Free energy of the Ising model with couplings of both signs on the corner-sharing octahedral lattice with two types of bond

The infinite corner-sharing octahedral lattice has sites A, B and C in each cell (x,y,z). With a bare letter meaning cell 0, the bonds of type 1 are the translates of A–B, A–B(−1,0,0), A–B(0,0,−1), A–B(−1,0,−1), A–C, A–C(0,−1,0), A–C(0,0,−1), A–C(0,−1,−1), B–C(1,0,0) and B–C(0,−1,0); those of type 2 are the translates of B–C and B–C(1,−1,0). Each site has a spin + or −, and δᵢⱼ is 1 for equal spins and 0 otherwise. The Boltzmann weight has a factor (5/6)^δᵢⱼ for each bond of type 1 and (5/3)^δᵢⱼ for each bond of type 2. Up to a shift of the energy's zero, that is H = −ΣJσᵢσⱼ with βJ₁ = −0.091 and βJ₂ = 0.255. Z sums these weights on a box of N sites with free boundaries. Bound p = lim (ln Z)/N, which is −βf per site.

Bounds are rounded outwards (lower ones down, upper ones up), and the gaps between them come from the printed numbers.

The best product state found is uniform. By Gibbs–Bogoliubov, p is at least any state's entropy plus its mean log weight, here ln 2 + (5/3) ln(5/6) + (1/3) ln(5/3), so p ≥ 0.5595.

Order the sites by z, then y, then x, then letter, and write the weight as a product of one factor W per site, which depends on that site and on a few earlier ones, its shield. Summing over the last site turns its W into a number R(shield), and so on backwards, so each site multiplies Z by between min R and max R. Moving a positive factor from some sites in one W to their translates in another leaves p unchanged, and can make R more even. Each site is numbered 0, and its shield 1, 2, … is the first k of its list, but always includes those before the semicolon, with which it interacts.
A: B(−1,0,0), C(0,−1,0), C(0,0,−1), B(0,0,−1), B(−1,0,−1), C(0,−1,−1); C(1,−1,0), C(−1,0,0), B(−1,1,−1), B(0,1,−1), C(0,1,−1), C(1,0,−1)
B: A, C(1,−1,0), C(0,−1,0); B(−1,0,0), C(1,0,−1), B(1,0,−1), B(0,0,−1), C(1,−1,−1), C(2,−1,0), C(−1,0,0), B(0,1,−1), B(−1,1,−1)
C: B, A, B(−1,0,0); C(−1,0,0), B(−1,1,−1), B(0,1,−1), C(0,1,−1), C(0,0,−1), C(0,−1,0), C(−1,1,−1), B(−2,1,−1), C(−1,0,−1)
Shield states are listed up to reversing all spins.

With nothing moved, only the sites that interact with site 0 matter.
A: W = (5/6)^(δ₀₁ + δ₀₂ + δ₀₃ + δ₀₄ + δ₀₅ + δ₀₆), so R(++++++) = 0.335 + 1 = 1.335, R(+++++−) = R(++++−+) = R(+++−++) = R(++−+++) = R(+−++++) = R(+−−−−−) = 0.402 + 0.833 = 1.235, R(+++−−−) = R(++−+−−) = R(++−−+−) = R(++−−−+) = R(+−++−−) = R(+−+−+−) = R(+−+−−+) = R(+−−++−) = R(+−−+−+) = R(+−−−++) = 2×0.5787 ≈ 1.157, and otherwise R = 1.177.
B: W = (5/6)^(δ₀₁ + δ₀₃) · (5/3)^δ₀₂, so R(+++) = 125/108 + 1 = 233/108, R(++−) = R(+−−) = 25/18 + 5/6 = 20/9, R(+−+) = 25/36 + 5/3 = 85/36.
C: W = (5/6)^(δ₀₂ + δ₀₃) · (5/3)^δ₀₁, so R(+++) = 125/108 + 1 = 233/108, R(++−) = R(+−+) = 25/18 + 5/6 = 20/9, R(+−−) = 5/3 + 25/36 = 85/36.
Hence, rounding outwards, 1.157 × 233/108 × 233/108 ≤ e^(3p) ≤ 1.335 × 85/36 × 85/36, and 0.561 ≤ p ≤ 0.670.

At k = 3, move factors from 4,6 of A to 0,3 of B; 3,5 of A to 0,3 of C; 1,3 of B to 0,2 of A; 2,3 of C to 0,1 of A; 1,2 of C to 0,1 of B and 4,5 of A to 1,3 of C.
A: W = (5/6)^(δ₀₁ + δ₀₂ + δ₀₃ + δ₀₄ + δ₀₅ + δ₀₆) · (25/26)^(δ₃₅ + δ₄₅ + δ₄₆) · (19/18)^δ₀₂ · (68/67)^δ₀₁. The 32 sums run from R(++−−−−) = 0.661 + 0.429 = 1.090 to R(++++−+) = 0.414 + 0.801 = 1.215.
B: W = (5/6)^(δ₀₁ + δ₀₃) · (5/3)^δ₀₂ · (26/25)^δ₀₃ · (18/19)^δ₁₃ · (20/21)^δ₀₁, so R(+++) = 1.086 + 0.947 = 2.033, R(++−) = 1.32275 + 0.86667 ≈ 2.189, R(+−+) = 0.652 + 1.579 = 2.231, R(+−−) = 0.794 + 1.444 = 2.238.
C: W = (5/6)^(δ₀₂ + δ₀₃) · (5/3)^δ₀₁ · (26/25)^(δ₀₃ + δ₁₃) · (67/68)^δ₂₃ · (21/20)^δ₁₂, so R(+++) = 1.295 + 1.076 = 2.371, R(++−) = 1.458 + 0.910 = 2.368, R(+−+) = 1.502 + 0.867 = 2.369, R(+−−) = 1.642 + 0.712 = 2.354.
Hence, rounding outwards, 1.090 × 2.033 × 2.353 ≤ e^(3p) ≤ 1.216 × 2.239 × 2.372, and 0.550 ≤ p ≤ 0.622.

Next, arbitrary moved factors are optimized for each side separately, the lower one by a local search. The upper bound is then the Markov entropy decomposition, which replaces the entropy per site by that of a site given its shield. Gaps are relative to Δ = p − 0.5596, the gain over uniformly random states, which is 0.0371 at the midpoint of the best bounds.
k | shield states | p ≥ | p ≤ | gap/Δ | time
3 | 40 | 0.573 | 0.616 | 116% | 0.1 s
4 | 48 | 0.578 | 0.616 | 102% | 0.1 s
5 | 64 | 0.578 | 0.616 | 102% | 0.1 s
6 | 96 | 0.579 | 0.615 | 97% | 0.1 s
8 | 384 | 0.590 | 0.604 | 38% | 0.2 s
10 | 1,536 | 0.5929 | 0.6003 | 20% | 0.7 s
12 | 6,144 | 0.5945 | 0.5989 | 12% | 6 s

The Bethe approximation, 0.5949, is not excluded by the bounds. At k = 8, the upper bound is 0.670 with nothing moved, no better with one-site factors and 0.604 with pairs, as with all factors.

The local distribution that attains the k = 12 upper bound has, uncertified, ⟨δᵢⱼ⟩ = 0.444 on type 1 and ⟨δᵢⱼ⟩ = 0.640 on type 2, against 0.500 and 0.500 in the product state. With the weight (5/3)^(δᵢⱼ) changed to w^(δᵢⱼ), w = 4/3 gives p ≤ 0.5078 and w = 25/12 gives p ≤ 0.6981. As p is convex in ln w, with slope (2/3)⟨δᵢⱼ⟩ on type 2, chords to p ≥ 0.5945 prove 0.58 ≤ ⟨δᵢⱼ⟩ ≤ 0.70, averaged over bonds of type 2.